Is there a gap in a four-state chain with the moves 03 ↔ 11 ↔ 30 and 12 ↔ 21?

Each site of an infinite chain has the states |0⟩, |1⟩, |2⟩, |3⟩, and H = Σhᵢ, where hᵢ acts on 2 consecutive sites as P₁ + P₂, with orthogonal projectors on
P₁: |03⟩ − 2|11⟩ − |30⟩
P₂: |12⟩ − 2|21⟩
Bound Δ, the infimum of the positive spectrum over all finite defects and domain walls between zero-energy states.

All bounds are rounded outwards (lower ones down, upper ones up). The percentage width comes from the printed bounds.

The moves conserve the counts N(2) and N(1) + 2N(3). Up to period 3, the repeating patterns on which no term acts are 0, 2, 3, 01, 02, 13, 23, 001, 002, 022, 133, 223 and 233.

Upper bounds. H maps a finite defect in such patterns only to other shapes and positions of it, and any positive level among these is at least Δ (z is the Bloch phase per step, tried at ±1). A search of hundreds of defects for low levels gave these examples:
- …000 12 000… and …000 21 000… form a closed class, which stays in place. On it 5H = [[1,−2], [−2,4]]. Here there is 1 zero mode, and the next level is 1.
- …000 3 000… and …000 11 000… form a closed class, which travels in steps of 1. On it 6H = [[2−z−z⁻¹,−2+2z⁻¹], [−2+2z,4]]. At z = 1 there is 1 zero mode, and the next level is 2/3.
- …222 1 222… only hops, in steps of 1. On it 5H = 5 − 2z − 2z⁻¹. At z = 1 this is 1/5.
- …2020 3131… reaches more than 1000 shapes. Keeping 3, 10, 40, 200, 1000 of them, always adding the narrowest neighbour (widths up to 2, 4, 6, 22, 102), and minimizing ⟨H²⟩/⟨H⟩, which ignores zero modes, gives Δ ≤ 0.311, 0.114, 0.0888, 0.0878, 0.0878.

On 3 sites, h₁+h₂ splits the strings on which it acts into connected classes:
003 011 030 110 300 (and 1 more with this spectrum): [[1,−2,−1,0,0], [−2,4,2,0,0], [−1,2,2,−2,−1], [0,0,−2,4,2], [0,0,−1,2,1]]/6, eigenvalues 0 (×3), 5/6, 7/6
012 021 (and 3 more with this spectrum): [[1,−2], [−2,4]]/5, eigenvalues 0, 1
031 103 111 130 301: [[1,0,−2,0,−1], [0,1,−2,−1,0], [−2,−2,8,2,2], [0,−1,2,1,0], [−1,0,2,0,1]]/6, eigenvalues 0 (×3), 1/3, 5/3
032 112 121 203 211 230 302: [[5,−10,0,0,0,0,−5], [−10,26,−12,0,0,0,10], [0,−12,30,0,−12,0,0], [0,0,0,5,−10,−5,0], [0,0,−12,−10,44,10,0], [0,0,0,−5,10,5,0], [−5,10,0,0,0,0,5]]/30, characteristic polynomial x³(225x⁴ − 900x³ + 1164x² − 528x + 55), eigenvalues 0 (×3), 0.146, 0.688, 1.31, 1.85
122 212 221: [[1,−2,0], [−2,5,−2], [0,−2,4]]/5, eigenvalues 0, 3/5, 7/5

Lower bounds. Let εₘ be the least nonzero level of m consecutive terms with open ends. Terms more than 1 apart commute, so their products are ≥ 0, and ‖h‖ ≤ 1. Squaring the block and adding its translates, as Knabe did, then gives Δ ≥ (mεₘ − 1)/(m − 1), which no length below makes positive. More flexibly, a semidefinite program makes Σᵢⱼhᵢhⱼ/(m − |i − j|) − γΣhᵢ/m + Y⊗1 − 1⊗Y ≥ 0 on the block, where Y acts on the excited states of m − 1 terms, within each class of strings that they connect. Over all translates Y cancels and only distant products are missing, so H² ≥ γH and Δ ≥ γ.
m | largest matrix | εₘ ≥ | in the class of | unknowns in Y | γ | seconds
2 | 7 | 0.1461 | 032 | 2 | fails (≈ −0.57) | 0.01
3 | 16 | 0.1028 | 0312 | 26 | fails (≈ −0.032) | 0.04
4 | 49 | 0.0916 | 00332 | 268 | 0.0524 | 0.5
5 | 118 | 0.0803 | 003312 | 2752 | 0.0563 | 9

What mattered at m = 4. Each version of that inequality is limited by a worst block state (uncertified), whose products at distance 0, 1, … add up to about the best γ, in units of its energy. With Y = 0 it has 43, 46, 7, 4% of its energy on successive terms (averaged over degenerate states), whereas Y forces equal shares.
version | % of its energy in the leading parts of h | products by distance | γ
Y = 0 | P₂: 54, P₁: 46 | 1.000, −1.174, ≈0, ≈0 | none
no products beyond distance 1 | P₂: 56, P₁: 44 | 1.000, −1.227 | none
full | P₂: 68, P₁: 32 | 1.0000, −1.0699, 0.1219, 0.0004 | 0.0524

So 0.0563 ≤ Δ ≤ 0.0878, a width of 36% of the upper bound.